Raising a lower bound with batches of operators: 11 electrons in 7 orbitals of SCl at 3.85 Å

SCl, with its nuclei 3.85 Å apart along z. We keep 11 electrons in 7 localized ROHF/cc-pVDZ orbitals of the doublet, and freeze the other 22. Filled in the mean field: 1 = s(S), 2 = px(S), 3 = py(Cl), 4 = px(Cl), 5 = σ(S–Cl). Half filled: 6 = py(S). Empty: 7 = σ*(S–Cl).

Let a_p and b_p remove an up and a down electron from orbital p, and E_pq = a_p†a_q + b_p†b_q. Then H = Σ h_pq E_pq + ½ Σ (pq|rs) (E_pq E_rs − δ_qr E_ps) is defined by these rounded integrals, with h_pq = h_qp and (pq|rs) = (qp|rs) = (rs|pq). Any others are set to zero. That can drop small repulsion integrals, apart from their mean field, which we add to h. With that and the rounding, this H is only a model of the active space. Energies are in millihartree.
h11 = −3801, h22 = −3238, h33 = −3204, h44 = −3204, h55 = −3217, h66 = −3259, h77 = −3271, h15 = −67, h17 = −93, h24 = −2, h36 = −2, h57 = −2
(11|11) = 532, (11|22) = 485, (11|33) = 134, (11|44) = 134, (11|55) = 256, (11|66) = 490, (11|77) = 362, (22|22) = 484, (22|33) = 133, (22|44) = 133, (22|55) = 238, (22|66) = 434, (22|77) = 326, (33|33) = 527, (33|44) = 469, (33|55) = 344, (33|66) = 133, (33|77) = 262, (44|44) = 527, (44|55) = 344, (44|66) = 133, (44|77) = 262, (55|55) = 336, (55|66) = 240, (55|77) = 309, (66|66) = 494, (66|77) = 329, (77|77) = 339
(12|12) = 107, (15|15) = 34, (16|16) = 108, (17|17) = 68, (25|25) = 9, (26|26) = 27, (27|27) = 18, (34|34) = 29, (35|35) = 18, (37|37) = 11, (45|45) = 18, (47|47) = 11, (56|56) = 9, (57|57) = 155, (67|67) = 18
(11|15) = −4, (11|17) = −5, (11|36) = 3, (11|57) = 157, (22|36) = 3, (22|57) = 134, (33|15) = 9, (33|17) = 16, (33|36) = −5, (33|57) = −155, (44|15) = 9, (44|17) = 16, (44|36) = −4, (44|57) = −155, (55|15) = 11, (55|17) = 17, (55|57) = −57, (66|36) = 3, (66|57) = 135, (77|15) = 6, (77|17) = 9, (77|57) = 33
(12|27) = 2, (15|17) = 48, (15|57) = −2, (16|67) = 2, (17|57) = −5, (25|27) = 12, (35|37) = −14, (36|57) = 3, (45|47) = −14, (56|67) = 13

E₀ is the lowest energy of this finite-basis H for 11 electrons with total spin 1/2. ⟨H⟩ is linear in the moments γ_pq = ⟨E_pq⟩ and Γ(pq|rs) = ⟨E_pq E_rs⟩ − δ_qr γ_ps, the spin-free one- and two-electron reduced density matrices (RDMs). As H is real, we can take the state to be real, with γ_pq = γ_qp and Γ(pq|rs) = Γ(rs|pq) = Γ(qp|sr). Minimizing ⟨H⟩ over all values of the moments that meet a chosen set of necessary conditions is a semidefinite program, and gives a lower bound (the variational 2-RDM method, or bootstrap).

Our operators are the excitations E_pq, the triplet excitations M_pq = √6 b_p†a_q, the singlet pairs S_pq = b_q a_p + b_p a_q, the triplet pairs T_pq = √6 a_q a_p, the hole pairs S† and T†, and c_p = √2 a_p and c†. The square roots only clear fractions. Averaging a state over all directions of its spin leaves γ and Γ unchanged, so we always do so, for trial states too. Then γ and Γ determine the averages of our operators' products, through ⟨a_p†a_q⟩ = γ_pq/2, ⟨a_p†b_r†b_s a_q⟩ = [2Γ(pq|rs) + Γ(ps|rq)]/6 and ⟨a_p†a_r†a_s a_q⟩ = [Γ(pq|rs) − Γ(ps|rq)]/6, and the same with a and b exchanged.

The N-representability conditions that we impose are:
- Sum rules, two for the number of electrons and one for the total spin: Σ γ_pp = 11, Σ_r Γ(pq|rr) = 10γ_pq and Σ Γ(pq|qp) = −40.
- The square O†O has ⟨O†O⟩ ≥ 0 for every real combination O of the operators in a chosen basis, so that their moment matrix ⟨A†B⟩ is positive semidefinite. It has a block for each type of operator, and the constant 1 counts as type E. Complete blocks give the P (S, T), Q (S†, T†) and G (E, M) conditions.

For a cubic operator O, the three-body terms cancel in the anticommutator {O†, O} = O†O + OO†, which we take as its square. So ⟨{O†, O}⟩ ≥ 0 is one more condition on the same moments (Erdahl). Cubic operators in the basis get blocks of their own, with entries ⟨{A†, B}⟩. The blocks Ec and Ma hold the products E_pq c_r (spin 1/2) and M_pq a_r (spin 3/2), and if complete they give the T2 condition. Sc and Ta hold S_pq c_r (spin 1/2) and T_pq a_r (spin 3/2), and give T1. Not all are independent, as S_pq c_r + S_qr c_p + S_rp c_q = 0.

This H is small enough to diagonalize, so we do that first. To make a trial state, we take the main kets of the exact lowest state, and optimize and round their amplitudes. This trial state, which we don't normalize, gives an upper bound. In its kets, pq creates the singlet pair a_p†b_q† + a_q†b_p†, pp creates a_p†b_p†, and a lone p creates a_p†.
ψ = 200|11 22 33 44 55 6⟩ − 159|11 22 33 44 77 6⟩ − 120|11 22 33 44 56 7⟩ − 14|11 22 33 44 57 6⟩ − 9|15 22 33 44 77 6⟩ − 4|16 22 33 44 77 5⟩ − 4|22 33 44 55 67 1⟩ − 3|11 33 44 55 77 6⟩ − 3|22 33 44 55 77 6⟩ + |11 22 44 55 66 3⟩
Its energy is U ≈ −21351.634. The orbitals hold 2.00, 2.00, 2.00, 2.00, 1.16, 1.00 and 0.84 electrons. By the gap we mean U minus the lower bound, and by a gain or loss a rise or fall of the lower bound. We also use E₀ to judge our progress and decide when to stop.

We start with every linear and quadratic operator in the basis. The bound is then −21353.076.

For a large molecule, one solve for each operator is too slow, so here we add batches of up to 6. A candidate is an operator or small group that would give its block a negative eigenvalue at the minimizer, and its square is that of the lowest eigenvector. In each round we shortlist up to 80 candidates, by cheap estimates that use ψ. Choices are made before rounding, and ties or very near ties are broken arbitrarily. Gains, losses and computed bounds follow from the rounded gaps, so a very small gain or loss shows as zero. Moments, matrix entries, weights and other diagnostics are each rounded from unrounded values, so they can disagree in the last digits, or show as zero when small. Numbers are computed in floating point unless they are called proved. Proved bounds are rounded outwards, and the windows between them come from the printed numbers. By the minimizer we mean the optimal moments, taken near their analytic centre if they aren't unique.

If a square averages to −v at the minimizer, forcing it up to zero should raise the bound by about kv²/2, where k is its stiffness. A new operator often gains more than that, since it allows other squares too. One extra solve gives the stiffness of every square: 1/k = gᵀ(∇²Φ)⁻¹g, where g is the gradient of that average with respect to the independent moments, and Φ = −μ Σ log det is the interior-point solver's barrier, summed over the blocks and scalar inequalities, at the central path's point with μ = gap/200.

Candidates can overlap, if they push the minimizer the same way. With C_ij = g_iᵀ(∇²Φ)⁻¹g_j, the overlap of two is C_ij/√(C_ii C_jj), and a batch's joint estimate is the maximum of w·v − wᵀCw/2 over weights w ≥ 0. We fill batches in several ways: by violation per operator, by estimate per operator, by whatever adds most to the joint estimate per operator, and by estimate within each of the two most promising blocks, if that gives a full batch that is new. To offset the factors √6, we divide the violations in blocks Ma and Ta by 1.5 before comparing them. We then solve again for each batch and keep the best. The gains of single candidates and pairs are shown only for comparison, and the pairs are mostly those with the lowest and highest overlaps.

The dual solution is a certificate: it writes ⟨H⟩ as the bound plus nonnegative terms, such as weighted squares. A term's slack is its value in ψ, so the slacks add up to the gap and show where the bound, or ψ, falls short. In a tight certificate, an operator's square can therefore have a large weight only if the operator nearly annihilates ψ. A certificate's split into squares isn't unique, so squares that we quote in different places can come from different splits.

Round 1. The gap is 1.442.
Slack in each block or other part of the certificate, leaving out any that rounds to zero: E 0.24, M 0.83, S† 0.32, T† 0.05.
Terms with most slack, taking at most one from each block: the square of M17 − 0.72 M55 − 0.48 M11 − 0.27 M15 + … with weight 2.6 has 0.83; the square of E33 + 0.99 E44 + 0.69 E55 − 5.86 + … with weight 152 has 0.21.
The candidates in any of the batches:
add | lowest eigenvector of the enlarged matrix | eigenvalue −v | eigenvector's square in ψ | k | kv²/2 | gain
M55a6 | M55a6 | −0.55 | 0.015 | 7.8 | 1.2 | 0.501
M55a7, M65a6 | 0.9 M55a7 − 0.5 M65a6 | −0.32 | 0.053 | 6.5 | 0.33 | 0.269
M55a7, M65a6, M75a7 | 0.9 M55a7 − 0.5 M65a6 + 0.2 M75a7 | −0.36 | 0.094 | 9.2 | 0.60 | 0.394
M65a7 | M65a7 | −0.13 | 0.001 | 3.2 | 0.027 | 0.039
S77c5 | S77c5 | −0.082 | 0.0069 | 1.1 | 0.004 | 0.007
T56a7 | T56a7 | −0.016 | 0.0014 | 4.8 | 0.001 | 0.001
Some pairs of them:
one | other | overlap | gain from both
M55a6 | M55a7, M65a6 | 0.65 | 0.501
M55a7, M65a6, M75a7 | T56a7 | 0.72 | 0.394
M65a7 | T56a7 | 0.85 | 0.039
S77c5 | T56a7 | 0.05 | 0.007
The batches:
filled by | candidates | sum of estimates | joint estimate | gain
most violated | M55a6; M55a7, M65a6; M65a7; S77c5; T56a7 | 1.562 | 1.2 | 0.502
highest estimates | M55a6; M55a7, M65a6, M75a7; M65a7; S77c5 | 1.831 | 1.2 | 0.502
best joint estimate | M55a6; M55a7, M65a6, M75a7; M65a7; S77c5 | 1.831 | 1.2 | 0.502
We keep M55a6, M55a7, M65a6, M65a7, M75a7 and S77c5. To see why M55a7 and M65a6 go together, note that M55a7|11 22 33 44 56 7⟩ = −M65a6|11 22 33 44 55 6⟩. These kets have amplitudes −120 and 200 in ψ, so they cancel in M55a7 − 0.6 M65a6. Its square averages to 0.028 in ψ, against 1.0 for M55a7 alone. The new certificate has M65a6 in the square of M55a7 − 0.34 M65a6 + 0.16 M75a7, with weight 0.053.

Round 2. The gap is 0.940.
Terms with most slack: the square of T15† − 0.28 T57† + 0.18 T17† + … with weight 10 has 0.30; the square of E33 + 0.99 E44 + 0.66 E55 − 5.6 + … with weight 164 has 0.18; the square of S11† + 0.56 S57† + 0.43 S44† + 0.43 S33† + … with weight 46 has 0.12.
The candidates in any of the batches:
add | eigenvector | −v | in ψ | k | kv²/2 | gain
E57c6, E66c6, E76c7, E77c6 | 0.9 E76c7 + 0.5 E77c6 − 0.2 E66c6 − 0.2 E57c6 | −0.10 | 0.29 | 1.5 | 0.008 | 0.010
E67c5 | E67c5 | −0.16 | 0.40 | 0.87 | 0.011 | 0.013
E76c6 | E76c6 | −0.037 | <0.0001 | 15 | 0.010 | 0.025
M22a6 | 0.9 M55a6 + 0.3 M22a6 + … | −0.060 | 0.013 | 5.3 | 0.010 | 0.020
M22a7 | 0.9 M55a7 + 0.4 M22a7 − 0.3 M65a6 + 0.06 M75a7 | −0.063 | 0.22 | 2.8 | 0.006 | 0.011
M33a6 | 0.8 M55a6 + 0.6 M33a6 + … | −0.10 | 0.009 | 12 | 0.060 | 0.047
M33a7 | 0.8 M55a7 + 0.5 M33a7 − 0.3 M65a6 + 0.2 M75a7 | −0.086 | 0.20 | 7.1 | 0.026 | 0.026
M44a6 | 0.8 M55a6 + 0.6 M44a6 + … | −0.0029 | 0.010 | 20 | <0.001 | 0.002
M53a5 | M55a6 + 0.2 M53a5 + 0.03 M65a7 | −0.0089 | 0.039 | 69 | 0.003 | 0.007
M53a7 | M55a6 − 0.08 M53a7 + 0.03 M65a7 | −0.010 | 0.027 | 140 | 0.007 | 0.011
M76a7 | M55a6 − 0.1 M76a7 + 0.03 M65a7 | −0.018 | 0.046 | 160 | 0.026 | 0.021
S67c5 | S67c5 | −0.093 | 0.40 | 0.77 | 0.003 | 0.005
Some pairs of them:
one | other | overlap | gain from both
E57c6, E66c6, E76c7, E77c6 | S67c5 | 0.99 | 0.010
E67c5 | M53a5 | −0.16 | 0.022
E67c5 | S67c5 | 0.98 | 0.013
M22a6 | M33a6 | −0.45 | 0.096
The batches:
filled by | candidates | sum of estimates | joint estimate | gain
most violated | E67c5; S67c5; M33a6; M33a7; M22a7; M22a6 | 0.116 | 0.11 | 0.109
highest estimates | M33a6; M33a7; M76a7; E67c5; E76c6; M22a6 | 0.143 | 0.12 | 0.134
best joint estimate | M33a6; M22a6; M44a6; M53a5; M33a7; M76a7 | 0.125 | 0.17 | 0.405
block Ma only | M33a6; M33a7; M76a7; M22a6; M53a7; M22a7 | 0.135 | 0.12 | 0.126
block Ec only | E67c5; E76c6; E57c6, E66c6, E76c7, E77c6 | 0.029 | 0.015 | 0.032
We keep M22a6, M33a6, M33a7, M44a6, M53a5 and M76a7. The new certificate has M53a5 in the square of M55a6 + 0.65 M44a6 + 0.58 M33a6 + 0.08 M53a5 + …, with weight 2.2.

Round 3. The gap is 0.535.
The candidates in any of the batches:
add | eigenvector | −v | in ψ | k | kv²/2 | gain
E56c3, E76c3 | 0.8 E76c3 + 0.7 E56c3 | −0.056 | 0.0007 | 15 | 0.024 | 0.031
E56c6 | E56c6 | −0.025 | 0 | 85 | 0.027 | 0.029
E65c5, E67c5, E67c7 | 0.9 E67c5 + 0.3 E65c5 − 0.2 E67c7 | −0.053 | 0.032 | 2.4 | 0.003 | 0.004
M22a7, M33a5, M66a7 | 0.8 M55a7 − 0.4 M75a7 − 0.3 M65a6 + 0.3 M33a7 + … | −0.048 | 0.049 | 5.1 | 0.006 | 0.006
M24a6 | 0.7 M55a6 + 0.5 M44a6 + 0.4 M33a6 + 0.009 M24a6 + … | −0.000019 | 0.040 | 3600 | <0.001 | 0.000
M53a7 | 0.8 M55a6 + 0.5 M33a6 + 0.2 M22a6 − 0.1 M53a7 + … | −0.020 | 0.061 | 60 | 0.012 | 0.060
M53a7, M56a7 | 0.8 M55a6 + 0.5 M33a6 − 0.3 M76a7 + 0.2 M22a6 + … | −0.060 | 0.033 | 37 | 0.067 | 0.267
M53a7, M56a7, M73a7 | 0.7 M55a6 + 0.5 M33a6 − 0.3 M76a7 + 0.2 M56a7 + … | −0.076 | 0.042 | 30 | 0.087 | 0.288
M56a7 | 0.8 M55a6 + 0.4 M33a6 − 0.3 M76a7 + 0.2 M56a7 + … | −0.035 | 0.014 | 39 | 0.024 | 0.162
M75a6 | 0.8 M55a6 + 0.5 M33a6 − 0.3 M76a7 − 0.2 M75a6 + … | −0.040 | 0.014 | 43 | 0.034 | 0.167
Some pairs of them:
one | other | overlap | gain from both
M22a7, M33a5, M66a7 | M53a7 | 0.25 | 0.060
M24a6 | M56a7 | −0.32 | 0.162
M53a7, M56a7 | M75a6 | 0.94 | 0.284
M56a7 | M75a6 | 0.95 | 0.224
The batches:
filled by | candidates | sum of estimates | joint estimate | gain
most violated | E56c3, E76c3; M75a6; E56c6; M56a7; M53a7 | 0.121 | 0.065 | 0.284
highest estimates | M75a6; M53a7, M56a7; E56c6; E56c3, E76c3 | 0.152 | 0.082 | 0.284
best joint estimate | M75a6; E56c6; M53a7, M56a7, M73a7; M24a6 | 0.148 | 0.11 | 0.312
block Ma only | M75a6; M53a7, M56a7; M22a7, M33a5, M66a7 | 0.107 | 0.067 | 0.284
block Ec only | E56c6; E56c3, E76c3; E65c5, E67c5, E67c7 | 0.054 | 0.060 | 0.066
We keep E56c6, M24a6, M53a7, M56a7, M73a7 and M75a6.

Round 4. The gap is 0.223.
Slack by part: E 0.037, M 0.011, S† 0.098, T† 0.023, Ma 0.054.
Terms with most slack: the square of S11† + 0.61 S44† + 0.61 S33† + 0.51 S22† + … with weight 43 has 0.07; the square of M55a6 + 0.9 M44a6 + 0.88 M33a6 − 0.48 M76a7 + … with weight 4.0 has 0.05.
The candidates in any of the batches:
add | eigenvector | −v | in ψ | k | kv²/2 | gain
E35c5, E35c7, E37c5, E37c7 | 0.6 E37c7 + 0.5 E35c7 + 0.5 E37c5 + 0.4 E35c5 | −0.0074 | 0.00006 | 100 | 0.003 | 0.011
M11a6 | 0.6 M55a6 + 0.5 M33a6 + 0.3 M11a6 + 0.3 M44a6 + … | −0.00085 | 0.0043 | 2200 | 0.001 | 0.010
M13a5 | 0.6 M55a6 + 0.5 M33a6 + 0.4 M44a6 − 0.2 M13a5 + … | −0.00044 | 0.0049 | 4400 | <0.001 | 0.004
M15a6 | 0.6 M55a6 + 0.5 M33a6 + 0.4 M44a6 − 0.02 M15a6 + … | −0.00033 | 0.0047 | 6500 | <0.001 | 0.004
M51a6 | 0.6 M55a6 + 0.5 M33a6 + 0.4 M44a6 − 0.021 M51a6 + … | −0.00034 | 0.0047 | 6200 | <0.001 | 0.004
M71a6 | 0.6 M55a6 + 0.5 M33a6 + 0.4 M44a6 − 0.012 M71a6 + … | −0.00024 | 0.0048 | 9300 | <0.001 | 0.003
M73a5 | 0.6 M55a6 + 0.6 M33a6 + 0.3 M44a6 + 0.03 M73a5 + … | −0.00054 | 0.0054 | 3100 | <0.001 | 0.005
Some pairs of them:
one | other | overlap | gain from both
E35c5, E35c7, E37c5, E37c7 | M13a5 | −0.30 | 0.015
M11a6 | M13a5 | 0.87 | 0.012
M15a6 | M51a6 | 1.00 | 0.008
M15a6 | M71a6 | 0.98 | 0.006
The batches:
filled by | candidates | sum of estimates | joint estimate | gain
most violated | E35c5, E35c7, E37c5, E37c7; M11a6; M73a5 | 0.004 | 0.004 | 0.025
highest estimates | M11a6; E35c5, E35c7, E37c5, E37c7; M73a5 | 0.004 | 0.004 | 0.025
best joint estimate | M11a6; E35c5, E35c7, E37c5, E37c7; M13a5 | 0.004 | 0.004 | 0.023
block Ma only | M11a6; M73a5; M13a5; M51a6; M15a6; M71a6 | 0.001 | 0.001 | 0.019
We keep E35c5, E35c7, E37c5, E37c7, M11a6 and M73a5. Note that (E35c5)†|11 22 33 44 77 6⟩ = (E37c7)†|11 22 33 44 55 6⟩. These kets have amplitudes −159 and 200 in ψ, so they cancel in the adjoint of E35c5 + 0.8 E37c7. Its square averages to less than 0.0001 in ψ, against 0.55 for E35c5 alone. The new certificate has E37c7 in the square of E37c7 + 0.88 E35c7 + 0.88 E37c5 + 0.74 E35c5, with weight 1.1.

With 24 operators added, the bound is −21351.832 and the gap is 0.198. We stop here, because none of the batches that we try next would close even a twentieth of the gap.

Gains from completing one block: Ma → 0.009; Sc → 0.000; Ta → 0.000.
Completing every cubic block would leave a gap of 0.105.

Call an orbital full if it holds over 1.5 electrons in ψ, empty if under 0.5, and otherwise half-full. This is what the bound loses when a whole class of operators is taken out of the basis, leaving aside the constant and any linear operators:
block | takes electrons from | puts them into | operators | loss
Ec | half-full, half-full | full | 4 | 0.011
Ec | half-full, half-full | half-full | 1 | 0.000
Ma | full, half-full | full | 6 | 0.683
Ma | full, half-full | half-full | 4 | 0.051
Ma | half-full, half-full | half-full | 8 | 1.211
Sc | half-full, half-full, half-full | – | 1 | 0.000

The sum-of-squares certificate for the conditions that we chose, rounded to rational numbers and verified in exact arithmetic, proves E₀ ≥ −21351.833. These are some of its main squares:
weight | operator | slack
104 | S11† + 0.26 S66† + 0.26 S22† + 0.24 S57† + … | 0.020
72 | S57† − 0.58 S55† − 0.23 S77† + … | 0.0003
51 | S15† + 0.11 S55† + 0.05 S77† + … | 0.001
13 | S67† + 0.89 S56† + … | 0.010
4.0 | M55a6 + 0.92 M33a6 + 0.89 M44a6 + 0.56 M11a6 + … | 0.035
1.1 | E37c7 + 0.88 E35c7 + 0.88 E37c5 + 0.74 E35c5 | 0.0001
Note that S57†|11 22 33 44 56 7⟩ = 0.5 S55†|11 22 33 44 77 6⟩ and S57†|11 22 33 44 57 6⟩ = −S55†|11 22 33 44 77 6⟩. In ψ, |11 22 33 44 56 7⟩, |11 22 33 44 57 6⟩ and |11 22 33 44 77 6⟩ have amplitudes −120, −14 and −159, so they cancel in S57† − 0.29 S55†. Its square averages to less than 0.00001 in ψ, against 0.093 for S57† alone.
Since S15† puts an electron into the nearly full s(S), it nearly annihilates ψ, and its square averages to only 0.0021 there.
Note that S67†|11 22 33 44 55 6⟩ = 0.5 S56†|11 22 33 44 56 7⟩. These kets have amplitudes 200 and −120 in ψ, so they cancel in S67† + 0.83 S56†. Its square averages to 0.0018 in ψ, against 0.64 for S67† alone.

With the trial state, we have proved −21351.833 ≤ E₀ ≤ −21351.634, a window of 0.199. Our earlier diagonalization gave E₀ ≈ −21351.668, so the lower bound is off by 0.165 and the upper by 0.034.